Searching for the best lower bound from a fixed number of operators: two C–H σ bonds and one C–O σ bond of methyl hydroperoxide with its C–O2 bond stretched to 1.85 Å

Methyl hydroperoxide (CH₄O₂, SMILES COO, with its heavy atoms numbered from the left), with its C–O2 bond stretched from 1.40 to 1.85 Å. Bond lengths in Å: C–H4, C–H5 1.09. We keep 6 electrons in 6 localized RHF/def2-SVP orbitals, and freeze the other 20. Filled in the mean field: 1 = σ(C–H4), 2 = σ(C–H5), 3 = σ(C–O2). Empty: 4 = σ*(C–O2), 5 = σ*(C–H4), 6 = σ*(C–H5).

Let a_p and b_p remove an up and a down electron from orbital p, and E_pq = a_p†a_q + b_p†b_q. Then H = Σ h_pq E_pq + ½ Σ (pq|rs) (E_pq E_rs − δ_qr E_ps) is defined by these rounded integrals, with h_pq = h_qp and (pq|rs) = (qp|rs) = (rs|pq). Any others are set to zero. That can drop small repulsion integrals, apart from their mean field, which we add to h. With that and the rounding, this H is only a model of the active space. Energies are in millihartree.
h11 = −2881, h22 = −2881, h33 = −2624, h44 = −2394, h55 = −1994, h66 = −1994, h12 = −151, h13 = −75, h14 = −30, h15 = −294, h16 = −49, h23 = −75, h24 = −30, h25 = −49, h26 = −294, h34 = −247, h35 = −27, h36 = −27, h45 = −9, h46 = −9, h56 = 18
(11|11) = 709, (11|22) = 411, (11|33) = 330, (11|44) = 431, (11|55) = 636, (11|66) = 412, (22|22) = 709, (22|33) = 330, (22|44) = 431, (22|55) = 412, (22|66) = 636, (33|33) = 677, (33|44) = 553, (33|55) = 327, (33|66) = 327, (44|44) = 577, (44|55) = 426, (44|66) = 426, (55|55) = 627, (55|66) = 412, (66|66) = 627
(12|12) = 16, (13|13) = 10, (14|14) = 28, (15|15) = 152, (16|16) = 19, (23|23) = 10, (24|24) = 28, (25|25) = 19, (26|26) = 152, (34|34) = 170, (35|35) = 9, (36|36) = 9, (45|45) = 24, (46|46) = 24, (56|56) = 19
(11|12) = 18, (11|24) = −15, (11|25) = 29, (11|26) = 94, (11|34) = 99, (11|35) = 24, (11|46) = −26, (22|12) = 18, (22|14) = −15, (22|15) = 94, (22|16) = 29, (22|34) = 99, (22|36) = 24, (22|45) = −26, (33|13) = 19, (33|14) = 30, (33|15) = 61, (33|23) = 19, (33|24) = 30, (33|26) = 61, (33|34) = −118, (33|35) = −9, (33|36) = −9, (33|45) = 21, (33|46) = 21, (33|56) = −14, (44|13) = 14, (44|14) = 18, (44|15) = 101, (44|23) = 14, (44|24) = 18, (44|26) = 101, (44|34) = 10, (44|56) = −15, (55|12) = 11, (55|15) = −10, (55|24) = −8, (55|25) = 21, (55|26) = 96, (55|34) = 97, (55|35) = 20, (55|46) = −20, (66|12) = 11, (66|14) = −8, (66|15) = 96, (66|16) = 21, (66|26) = −10, (66|34) = 97, (66|36) = 20, (66|45) = −20
(12|15) = 8, (12|16) = 15, (12|25) = 15, (12|26) = 8, (12|56) = 13, (13|14) = 15, (13|15) = 12, (13|45) = 12, (14|24) = 11, (14|35) = 10, (14|45) = 22, (15|26) = 40, (15|34) = 36, (16|25) = 13, (16|56) = 16, (23|24) = 15, (23|26) = 12, (23|46) = 12, (24|36) = 10, (24|46) = 22, (25|56) = 16, (26|34) = 36, (34|35) = 13, (34|36) = 13, (34|45) = −9, (34|46) = −9, (35|45) = 12, (36|46) = 12

E₀ is the lowest energy of this finite-basis H for 6 electrons with total spin 0. ⟨H⟩ is linear in the moments γ_pq = ⟨E_pq⟩ and Γ(pq|rs) = ⟨E_pq E_rs⟩ − δ_qr γ_ps, the spin-free one- and two-electron reduced density matrices (RDMs). As H is real, we can take the state to be real, with γ_pq = γ_qp and Γ(pq|rs) = Γ(rs|pq) = Γ(qp|sr). Minimizing ⟨H⟩ over all values of the moments that meet a chosen set of necessary conditions is a semidefinite program, and gives a lower bound (the variational 2-RDM method, or bootstrap).

Our operators are the excitations E_pq, the triplet excitations M_pq = √6 b_p†a_q, the singlet pairs S_pq = b_q a_p + b_p a_q, the triplet pairs T_pq = √6 a_q a_p, the hole pairs S† and T†, and c_p = √2 a_p and c†. The square roots only clear fractions. Averaging a state over all directions of its spin leaves γ and Γ unchanged, so we always do so, for trial states too. Then γ and Γ determine the averages of our operators' products. Normal ordering gives
⟨E_pq†E_rs⟩ = δ_pr γ_qs + Γ(qp|rs)
⟨M_pq†M_rs⟩ = 3δ_pr γ_qs − Γ(qp|rs) − 2Γ(qs|rp)
⟨S_pq†S_rs⟩ = Γ(pr|qs) + Γ(ps|qr)
For holes, add 2δ_pq w_rs + 2δ_rs w_pq − δ_ps w_rq − δ_rq w_ps to each Γ(pq|rs), where w = δ − γ.

The N-representability conditions that we impose are:
- Sum rules, two for the number of electrons and one for the total spin: Σ γ_pp = 6, Σ_r Γ(pq|rr) = 5γ_pq and Σ_r Γ(pr|rq) = −γ_pq.
- Box bounds: 0 ≤ γ_pp ≤ 2, 0 ≤ Γ(pp|qq) ≤ 4, and any other γ is within ±1 and Γ within ±2.
- ⟨A†A⟩ ≥ 0 for each single operator A above.
- The square O†O has ⟨O†O⟩ ≥ 0 for every real combination O of the operators in a chosen basis, so that their moment matrix ⟨A†B⟩ is positive semidefinite. It has a block for each type of operator, and the constant 1 counts as type E. Complete blocks give the P (S, T), Q (S†, T†) and G (E, M) conditions.

This H is small enough to diagonalize, so we do that first. To make a trial state, we take the main kets of the exact lowest state, and optimize and round their amplitudes. This trial state, which we don't normalize, gives an upper bound. In its kets, pq creates the singlet pair a_p†b_q† + a_q†b_p†, and pp creates a_p†b_p†.
ψ = 500|11 22 33⟩ − 80|11 22 44⟩ − 44|11 33 66⟩ − 44|22 33 55⟩ + 15|11 22 34⟩ − 10|11 26 34⟩ − 10|15 22 34⟩ − 9|15 26 33⟩ − 7|11 33 44⟩ + 7|11 44 66⟩ − 7|22 33 44⟩ + 7|22 44 55⟩ − 6|11 22 45⟩ − 6|11 22 46⟩ − 6|11 24 36⟩ − 6|14 22 35⟩ − 5|16 25 33⟩ − 4|11 33 55⟩ − 4|22 33 66⟩ + 4|33 55 66⟩ − 3|11 23 44⟩ + 3|12 33 44⟩ − 3|12 33 55⟩ − 3|12 33 66⟩ − 3|13 22 44⟩ + 2|11 26 44⟩ + 2|15 22 44⟩ + |15 26 44⟩
Its energy is U ≈ −10527.229, and its correlation energy, counted from its first ket, is 62. The orbitals hold 1.98, 1.98, 1.94, 0.06, 0.02 and 0.02 electrons. By the gap we mean U minus the lower bound, and by a gain or loss a rise or fall of the lower bound. We also solve with complete blocks beforehand, and use that bound and E₀ to judge our progress and decide when to stop.

We start with the operators that come nearest to annihilating ψ, those whose ⟨A†A⟩ in ψ is under 0.5 times its average over all states with this number and spin:
Block E: all but the constant, E11, E22, E33, E41, E42, E43, E51, E52, E53, E61, E62 and E63
Block M: all but M41, M42, M43, M51, M52, M53, M61, M62 and M63
Block S: all but S11, S12, S13, S22, S23 and S33
Block S†: all but S44†, S45†, S46†, S55†, S56† and S66†
Block T: all but T12, T13 and T23
Block T†: all but T45†, T46† and T56†
Block c: c4, c5, c6
Block c†: c1†, c2†, c3†
The bound is then −12375.

We may add 7 operators, and want the smallest gap. We first choose them greedily. At each step we look for single operators or small groups that would rule out the current minimizer, and shortlist them, mainly by cheap estimates that use ψ. We try each candidate by solving again, and keep the one that raises the bound most per operator. Those that we show or work through are picked afterwards: the winner, and a sample that favours large gains and violations. Choices are made before rounding, and ties or very near ties are broken arbitrarily. Gains, losses and computed bounds follow from the rounded gaps, so a very small gain or loss shows as zero. Moments, matrix entries, weights and other diagnostics are each rounded from unrounded values, so they can disagree in the last digits, or show as zero when small. Numbers are computed in floating point unless they are called proved. Proved bounds are rounded outwards, and the windows between them come from the printed numbers, as do percentages. By the minimizer we mean the optimal moments, taken near their analytic centre if they aren't unique.

The dual solution is a certificate: it writes ⟨H⟩ as the bound plus nonnegative terms, such as weighted squares. A term's slack is its value in ψ, so the slacks add up to the gap and show where the bound, or ψ, falls short. In a tight certificate, an operator's square can therefore have a large weight only if the operator nearly annihilates ψ. A certificate's split into squares isn't unique, so squares that we quote in different places can come from different splits. In tables, O combines the new operators, and perhaps some already in the basis, so that its square has a negative average at the minimizer.

Step 1. The gap is 1848. We try 30 candidates, and show 10.
Terms with most slack, taking at most one from each block: 170(2 + Γ(34|34)) has 287; 152(2 + Γ(15|15)) has 278.
The off-diagonal moments that lower the minimizer's energy most, relative to ψ, are Γ(11|34) = −2 (0.10 in ψ; coefficient 198 in ⟨H⟩, counting every term with this moment), Γ(22|34) = −2 (0.10 in ψ; coefficient 198 in ⟨H⟩) and Γ(11|26) = −2 (−0.01 in ψ; coefficient 188 in ⟨H⟩).
add | O | ⟨O†O⟩ | in ψ | gain
E22, E51 | E15 + E26 + E51 + 0.8 E22 | −13 | 4.1 | 581
E43 | E15 + E26 + E43 | −6.0 | 1.8 | 674
E51 | E15 + E26 + E51 | −6.0 | 1.6 | 577
E62 | E15 + E26 + E62 | −6.0 | 1.6 | 577
M43 | M15 + M26 − M43 | −18 | 5.7 | 534
M51 | M15 + M26 − M51 | −18 | 4.9 | 428
M62 | M15 + M26 − M62 | −18 | 4.9 | 428
S22 | S22 + S44 + S55 | −12 | 3.9 | 385
S44† | S11† + S12† + S44† | −12 | 3.8 | 468
S66† | S11† + S22† + S66† | −12 | 3.3 | 346
We keep E43, which moves an electron from σ(C–O2) to σ*(C–O2). To see why E34 and E43 go together, note that E34|11 22 44⟩ = E43|11 22 33⟩. These kets have amplitudes −80 and 500 in ψ, so they cancel in E34 + 0.16 E43. Its square averages to 0.0074 in ψ, against 0.057 for E34 alone. The new certificate has E43 in the square of E34 + 0.42 E15 + 0.42 E26 + 0.35 E43 + …, with weight 241, and its cross terms with E43 supply all of the coefficient 170 of Γ(34|34) in ⟨H⟩.

Step 2. The gap is 1174. We try 29 candidates, and show 8.
Terms with most slack: 152(2 + Γ(15|15)) has 278; 152(2 + Γ(26|26)) has 278.
(a) The minimizer has Γ(25|25) = −2 (−0.02 in ψ; coefficient 19 in ⟨H⟩), Γ(22|22) = 1.99 and Γ(55|55) = 0.00. For O = S55 + 0.6 S22,
⟨O†O⟩ = 2Γ(55|55) + 0.72Γ(22|22) + 2.4Γ(25|25) = 0.00 + 1.43 − 4.80 = −3.37, against 1.4 in ψ.
Adding S22 would constrain Γ(26|26), Γ(24|24) and Γ(25|25), whose box-bound terms have slack 278 + 55 + 38 = 371. It gains 371.
(b) The minimizer has Γ(15|26) = −2 (−0.05 in ψ; coefficient 80 in ⟨H⟩), Γ(15|15) = −2 (−0.17 in ψ; coefficient 152 in ⟨H⟩), γ11 = 1.99, γ55 = 0.01, γ66 = 0.01, Γ(15|51) = 0.00, Γ(15|62) = 0.01 and Γ(26|62) = 0.00. For O = E15 + E26 + E51,
⟨O†O⟩ = [γ55 + Γ(15|51)] + [γ66 + Γ(26|62)] + [γ11 + Γ(15|51)] + 2Γ(15|62) + 2Γ(15|15) + 2Γ(15|26) = 0.01 + 0.01 + 1.99 + 0.02 − 4.00 − 4.00 = −5.97, against 1.6 in ψ.
Adding E51 would constrain Γ(15|15) and Γ(15|26), whose box-bound terms have slack 278 + 156 = 434. It gains 433.
(c) The minimizer has Γ(15|15) = −2 (−0.17 in ψ; coefficient 152 in ⟨H⟩) and Γ(16|25) = −2 (0.00 in ψ; coefficient 26 in ⟨H⟩). For A = M15, B = M26 and C = M51,
⟨A†A⟩ = 3γ55 − 2Γ(11|55) − Γ(15|51) = 0.02
⟨A†B⟩ = −2Γ(12|65) − Γ(15|62) = 0.01, ⟨B†B⟩ = 3γ66 − 2Γ(22|66) − Γ(26|62) = 0.02
⟨A†C⟩ = −3Γ(15|15) = 6, ⟨B†C⟩ = −Γ(15|26) − 2Γ(16|25) = 6, ⟨C†C⟩ = 3γ11 − 2Γ(11|55) − Γ(15|51) = 5.97
So O = A + B − C has ⟨O†O⟩ = −18, against 4.9 in ψ.
Adding M51 would constrain Γ(15|15), Γ(15|26), Γ(16|25), Γ(14|35) and 2 more, whose box-bound terms have slack 278 + 156 + 52 + 40 + 4 = 530. It gains 384.
Gains from other candidates: E61 → 93; M41 → 141; M62 → 384; S11 → 371; S44†, S55† and S66† → 839.
We keep E51, which moves an electron from σ(C–H4) to σ*(C–H4).

Step 3. The gap is 741. We try 26 candidates, and show 9.
Slack in each block or other part of the certificate, leaving out any that rounds to zero: box bounds 677, E 36, M 9, S 4, S† 13, T† 2.
Terms with most slack: 152(2 + Γ(26|26)) has 278.
(a) The minimizer has Γ(26|26) = −2 (−0.17 in ψ; coefficient 152 in ⟨H⟩), γ22 = 1.97, γ66 = 0.03, Γ(22|66) = 0.01 and Γ(26|62) = 0.01. For O = M26 − 0.6 M62,
⟨O†O⟩ = [3γ66 − 2Γ(22|66) − Γ(26|62)] + 0.36[3γ22 − 2Γ(22|66) − Γ(26|62)] + 3.6Γ(26|26) = 0.06 + 2.12 − 7.20 = −5.02, against 1.6 in ψ.
Adding M62 would constrain Γ(26|26), Γ(16|25), Γ(24|36) and Γ(11|26), whose box-bound terms have slack 278 + 52 + 40 + 2 = 372. It gains 339.
(b) The minimizer has Γ(25|25) = −2 (−0.02 in ψ; coefficient 19 in ⟨H⟩), Γ(22|22) = 1.95, Γ(55|55) = 0.00, Γ(56|56) = 0.00 and Γ(66|66) = 0.00. For O = S22 + S55 + S66,
⟨O†O⟩ = 2Γ(22|22) + 2Γ(55|55) + 2Γ(66|66) + 4Γ(25|25) + 4Γ(26|26) + 4Γ(56|56) = 3.90 + 0.00 + 0.00 − 8.00 − 8.00 + 0.00 = −12.10, against 3.3 in ψ.
Adding S22 would constrain Γ(26|26), Γ(24|24) and Γ(25|25), whose box-bound terms have slack 278 + 55 + 38 = 371. It gains 355.
(c) The minimizer has γ55 = 0.05. For O = S22† + 0.6 S55†,
⟨O†O⟩ = [4 − 4γ22 + 2Γ(22|22)] + 0.36[4 − 4γ55 + 2Γ(55|55)] + 2.4Γ(25|25) = 0.02 + 1.37 − 4.80 = −3.41, against 1.4 in ψ.
Adding S55† would constrain Γ(25|25) and Γ(35|35), whose box-bound terms have slack 38 + 18 = 56. It gains 65.
Gains from other candidates: E42 → 132; E62 → 274; M42 → 134; M52 → 84; S44† → 173; S66† → 321.
We keep S22, which takes a singlet pair from σ(C–H5). Note that S66|11 33 66⟩ = S22|11 22 33⟩. These kets have amplitudes −44 and 500 in ψ, so they cancel in S66 + 0.088 S22. Its square averages to 0.00064 in ψ, against 0.031 for S66 alone. The new certificate has S22 in the square of S66 + 0.22 S22 + 0.18 S44 + 0.13 S55 + …, with weight 174, and its cross terms with S22 supply all of the coefficient 152 of Γ(26|26) in ⟨H⟩.

Step 4. The gap is 386. We try 24 candidates, and show 9.
Terms with most slack: 28(2 + Γ(14|14)) has 55; 26(2 + Γ(16|25)) has 52.
(a) The minimizer has Γ(16|16) = −2 (−0.02 in ψ; coefficient 19 in ⟨H⟩), γ11 = 1.94, γ66 = 0.07, Γ(11|11) = 1.88 and Γ(66|66) = 0.06. For O = S11† + 0.6 S66†,
⟨O†O⟩ = [4 − 4γ11 + 2Γ(11|11)] + 0.36[4 − 4γ66 + 2Γ(66|66)] + 2.4Γ(16|16) = 0.00 + 1.38 − 4.80 = −3.42, against 1.4 in ψ.
Adding S66† would constrain Γ(16|16) and Γ(36|36), whose box-bound terms have slack 38 + 18 = 56. It gains 63.
(b) The minimizer has Γ(14|14) = −2 (−0.03 in ψ; coefficient 28 in ⟨H⟩) and Γ(44|44) = 0.06. For O = S44 + 0.6 S11,
⟨O†O⟩ = 2Γ(44|44) + 0.72Γ(11|11) + 2.4Γ(14|14) = 0.12 + 1.35 − 4.80 = −3.33, against 1.5 in ψ.
Adding S11 would constrain Γ(14|14) and Γ(16|16), whose box-bound terms have slack 55 + 38 = 93. It gains 99.
(c) The minimizer has Γ(14|24) = −2 (−0.01 in ψ; coefficient 22 in ⟨H⟩), γ44 = 0.15, Γ(14|41) = −0.10, Γ(14|42) = −0.01 and Γ(24|42) = −0.13. For O = E14 + E24 + E41,
⟨O†O⟩ = [γ44 + Γ(14|41)] + [γ44 + Γ(24|42)] + [γ11 + Γ(14|41)] + 2Γ(14|42) + 2Γ(14|14) + 2Γ(14|24) = 0.05 + 0.02 + 1.84 − 0.02 − 4.00 − 4.00 = −6.11, against 1.9 in ψ.
Adding E41 would constrain Γ(14|14), Γ(14|24) and Γ(14|35), whose box-bound terms have slack 55 + 44 + 40 = 139. It gains 130.
Gains from other candidates: E61 → 84; M41 → 125; M42 → 74; M53 → 44; S12 → 97; S44† → 124.
We keep E41, which moves an electron from σ(C–H4) to σ*(C–O2).

Step 5. The gap is 256.4. We try 24 candidates, and show 8.
Slack by part: box bounds 165, E 53, M 7, S 16, S† 13, T† 2.
Terms with most slack: 26(2 + Γ(16|25)) has 52; 20(2 + Γ(24|36)) has 40.
Off the diagonal, the energy is lowered most by Γ(11|34) = −0.23 (0.10 in ψ; coefficient 198 in ⟨H⟩), Γ(22|34) = −0.21 (0.10 in ψ; coefficient 198 in ⟨H⟩), Γ(16|25) = −2 (0.00 in ψ; coefficient 26 in ⟨H⟩) and Γ(34|34) = −0.60 (−0.31 in ψ; coefficient 170 in ⟨H⟩).
The minimizer has Γ(35|35) = −2 (0.00 in ψ; coefficient 9 in ⟨H⟩), γ33 = 1.85, γ55 = 0.07 and Γ(35|53) = 0.02. For O = E35 + 0.6 E53,
⟨O†O⟩ = [γ55 + Γ(35|53)] + 0.36[γ33 + Γ(35|53)] + 1.2Γ(35|35) = 0.09 + 0.67 − 2.40 = −1.64, against 0.69 in ψ.
Adding E53 would constrain Γ(35|35), whose box-bound term has slack 18. It gains 18.2.
Other candidates:
add | O | ⟨O†O⟩ | in ψ | gain
M42 | M36 − 0.4 M42 | −1.0 | 0.84 | 32.1
M43 | M26 − 0.6 M43 | −2.9 | 2.1 | 48.0
M52 | M16 − 0.4 M52 | −1.2 | 0.86 | 41.5
M61 | M16 − 0.6 M61 | −5.1 | 2.1 | 82.7
M62 | M15 − 0.5 M62 | −2.7 | 1.5 | 85.0
S12 | S56 + 0.7 S12 | −2.3 | 0.89 | 55.4
S33 | S55 + 0.7 S33 | −3.9 | 1.9 | 55.3
We keep M62, which moves an electron from σ(C–H5) to σ*(C–H5) and flips its spin.

Steps 6 and 7, showing only what we keep:
step | gap | add | O | ⟨O†O⟩ | in ψ | gain
6 | 171.4 | S66† | S11† + 0.6 S66† | −3.4 | 1.4 | 63.9
7 | 107.5 | S33 | S55 + 0.7 S33 | −3.9 | 1.9 | 39.2

With 7 operators added, the bound is −10595.5 and the gap is 68.3.

Later choices can make earlier ones redundant, so we next try swaps. We take out each of the added operators in turn, try up to 20 likely others in its place, and list the best of them. For up to seven rounds we make the best swap, unless it gains very little. After the first round, a table may show only the best swap and a random sample of the others.

Swap 1. The gap is 68.3.
Terms with most slack: the square of E15 + 0.68 E26 + 0.29 E51 + 0.27 E34 + … with weight 219 has 20; the square of M26 + 0.96 M44 + 0.84 M34 + 0.76 M15 + … with weight 19 has 12; the square of S44 + 0.27 S55 + 0.26 S33 + 0.23 S66 + … with weight 113 has 6.
Off the diagonal, the energy is lowered most by Γ(11|34) = −0.17 (0.10 in ψ; coefficient 198 in ⟨H⟩), Γ(22|34) = −0.17 (0.10 in ψ; coefficient 198 in ⟨H⟩) and Γ(15|15) = −0.41 (−0.17 in ψ; coefficient 152 in ⟨H⟩).
take out | gap without it | put in | gap then
E41 | 198.3 | M41 | 70.6
E43 | 205.1 | E62 | 90.4
E51 | 460 | S55† | 194.2
M62 | 153.3 | M51 | 98.7
S22 | 166.0 | S44† | 88.8
S33 | 107.5 | S44† | 71.3
S66† | 115.6 | S11 | 66.5
Without S66†, the minimizer has Γ(16|16) = −2 (−0.02 in ψ; coefficient 19 in ⟨H⟩), Γ(11|11) = 1.85 and Γ(66|66) = 0.06. For O = S66 + 0.6 S11,
⟨O†O⟩ = 2Γ(66|66) + 0.72Γ(11|11) + 2.4Γ(16|16) = 0.12 + 1.33 − 4.80 = −3.35, against 1.4 in ψ.
We swap S66† for S11.

Swap 2. The gap is 66.5.
take out | gap without it | put in | gap then
E41 | 145.1 | M41 | 72.4
E43 | 205.9 | E62 | 84.4
E51 | 201.9 | E62 | 71.8
M62 | 152.2 | S12 | 96.3
S11 | 115.6 | S66† | 68.3
S22 | 166.6 | S44† | 89.5
S33 | 120.8 | S44† | 89.2
These swaps would gain very little, if anything, so we stop.

A greedy search favours the blocks that it has already opened. So for each block that lacks more than 6 operators at the start, we also try filling it first, and using the others only once it stops gaining. In both stages we undo any last steps that gain little per operator. These are the operators picked, with the gap after each:
Block E first: E43 → 1174; E51 → 741; E62 → 467; E41 → 338; E42 → 248.1; E52 → 165.7; E61 → 129.1.
Block M first: M43 → 1314; M51 → 961; M62 → 690; M41 → 497; M42 → 350; M52 → 218.6; M61 → 171.6.
We also try a beam search, with a tighter shortlist. It extends each basis by only its most promising candidates, and keeps the best four such bases of each size, counting those with equal gaps as one. It picks these, with the gap after each: E43 → 1174; E51 → 741; M62 → 402; S44† → 220.7; S55† → 151.0; S66† → 87.1; M43 → 42.8.

We can also work downwards, by completing blocks and then repeatedly dropping the new operators that the certificate needs least, until few enough are left:
blocks completed | new operators | gap with them all | left after pruning | gap
E | 13 | 64.4 | 1, E22, E33, E42, E43, E51, E62 | 313
all | 46 | 4.86 | 1, E22, E33, E43, E51, M62, S44† | 192.3
We also try completing block M, but even that doesn't beat the greedy choice, so we don't prune it.

The best choice that we kept is E43, E51, M43, M62, S44†, S55† and S66†, with a gap of 42.8 against the greedy 68.3. It has 4 operators in common with the greedy choice.

Completing every block, which gives all of P, Q and G, would leave a gap of 4.86. Adding the T1 and T2 conditions as well, ⟨O†O + OO†⟩ ≥ 0 for every cubic O, would leave 0.594.

The sum-of-squares certificate for the conditions that we chose, rounded to rational numbers and verified in exact arithmetic, proves E₀ ≥ −10570.1. These are some of its main squares:
weight | operator | slack
188 | S34† − 0.68 S33† + 0.19 S35† + 0.17 S36† + … | 0.7
181 | E26 + 0.37 E15 + 0.25 E34 + 0.18 E51 + … | 12.4
154 | S11† − 0.2 S15† + 0.16 S22† + 0.14 S55† + … | 2.1
134 | S22† − 0.52 S26† + 0.15 S66† + 0.1 S12† + … | 2.5
54 | M26 + 0.53 M15 − 0.49 M22 − 0.25 M55 + … | 6.3
51 | M34 − 0.36 M33 + 0.32 M44 − 0.25 M43 + … | 1.9
Since S34† puts an electron into the nearly full σ(C–O2), it nearly annihilates ψ, and its square averages to only 0.0070 there.
Since E26 takes an electron from the nearly empty σ*(C–H5), it nearly annihilates ψ, and its square averages to only 0.018 there.
Note that S11†|22 33 55⟩ = S55†|11 22 33⟩. These kets have amplitudes −44 and 500 in ψ, so they cancel in S11† + 0.088 S55†. Its square averages to 0.0011 in ψ, against 0.032 for S11† alone.

With the trial state, we have proved −10570.1 ≤ E₀ ≤ −10527.2, a window of 42.9, or 69% of ψ's correlation energy. Our earlier diagonalization gave E₀ ≈ −10527.8, so the lower bound is off by 42.3 and the upper by 0.6.